Two coupled potential curves

(a) A particle on the line with two internal states has H = −d²/dx² + [[V₁, C], [C, V₂]] (ħ²/2m = 1), with V₁ = 4x², V₂ = x² − x + 4 and C = x. Enclose its lowest energy E₀.
(b) As in (a), with V₂ = x² − 2x + 4.
(c) As in (a), with V₂ = x² − 6x + 4.

Bounds are rounded outwards (lower ones down, upper ones up). Gaps and percentages come from the rounded numbers as printed.

(a) Each channel obeys −d²/dx² ≥ W′ − W² with a W of its own. So with Uᵢ = Vᵢ + Wᵢ′ − Wᵢ², H ≥ E if U₁ > E and (U₁ − E)(U₂ − E) ≥ C² everywhere.

Take W₁ = W₂ = x − 1/2, and E = 1/2. Then
  U₁ − E = 3x² + x + 1/4 = (x + 1/2)² + 2x²
  U₂ − E = 17/4
  (U₁ − E)(U₂ − E) − C² = 47x²/4 + 17x/4 + 17/16 = (17/4)(x + 1/2)² + 15x²/2
so E₀ ≥ 1/2 = 0.5.

Take W₁ = 15x/8 and W₂ = x − 1/2, and E = 37/20. Then
  U₁ − E = 31x²/64 + 1/40
  U₂ − E = 29/10
  (U₁ − E)(U₂ − E) − C² = 259x²/640 + 29/400
so E₀ ≥ 37/20 = 1.85.

Upper bound. Put exp(−a(x − bᵢ)²/2) in channel i, with overlap exp(−a(b₁ − b₂)²/4). For a = 2, b₁ = 0 and b₂ = 1, the channels' energies are 1 + 1 = 2 and 1 + 1/4 + 4 = 21/4, and their coupling is e^(−1/2)/2. So E₀ ≤ 29/8 − √((13/8)² + 1/(4e)) < 1.972.

So 1.850 ≤ E₀ ≤ 1.972, a gap of 6.3% of the height above the lower adiabatic curve's minimum (1.95). Numerically (uncertified) E₀ ≈ 1.9510. On the same scale the lower bounds 0.500 and 1.850 miss it by 74% and 5.2%, and the upper by 1.1%.

(b) Take W₁ = W₂ = x/2, and E = 1/3. Then
  U₁ − E = 15x²/4 + 1/6
  U₂ − E = 3x²/4 − 2x + 25/6
  (U₁ − E)(U₂ − E) − C² = 45x⁴/16 − 15x³/2 + 59x²/4 − x/3 + 25/36 = (45/16)x²(x − 4/3)² + (39/4)(x − 2/117)² + 971/1404
so E₀ ≥ 1/3 > 0.333.

Take W₁ = 15x/8 and W₂ = x − 1, and E = 37/20. Then
  U₁ − E = 31x²/64 + 1/40
  U₂ − E = 43/20
  (U₁ − E)(U₂ − E) − C² = 53x²/1280 + 43/800
so E₀ ≥ 37/20 = 1.85.

For a = 2, b₁ = 0 and b₂ = 1, the channels' energies are 1 + 1 = 2 and 1 + 1/4 + 3 = 17/4, and their coupling is e^(−1/2)/2. So E₀ ≤ 25/8 − √((9/8)² + 1/(4e)) < 1.960.

So 1.850 ≤ E₀ ≤ 1.960, a gap of 5.7% of the height above the lower adiabatic curve's minimum (1.94). Numerically (uncertified) E₀ ≈ 1.9410. On the same scale the lower bounds 0.333 and 1.850 miss it by 83% and 4.7%, and the upper by 0.98%.

(c) Take W₁ = W₂ = 2x/3 − 2, and E = −23/5. Then
  U₁ − E = 32x²/9 + 8x/3 + 19/15 = (32/9)(x + 3/8)² + 23/30
  U₂ − E = 5x²/9 − 10x/3 + 79/15
  (U₁ − E)(U₂ − E) − C² = 160x⁴/81 − 280x³/27 + 1288x²/135 + 442x/45 + 1501/225 = (x − 3)²[(160/81)(x + 3/8)² + 43121/121770] + (9/451)(x + 316/45)²
so E₀ ≥ −23/5 = −4.6.

For a = 1, b₁ = 3 and b₂ = 3, the channels' energies are 1/2 + 2 + 36 = 77/2 and 1/2 + 1/2 − 5 = −4, and their coupling is 3. So E₀ ≤ 69/4 − √((85/4)² + 9) = 69/4 − √7369/4 < −4.2107.

So −4.6000 ≤ E₀ ≤ −4.2107, a gap of 39% of the height above the lower adiabatic curve's minimum (1.00). Numerically (uncertified) E₀ ≈ −4.21700. On the same scale the lower bound misses it by 38%, and the upper by 0.63%.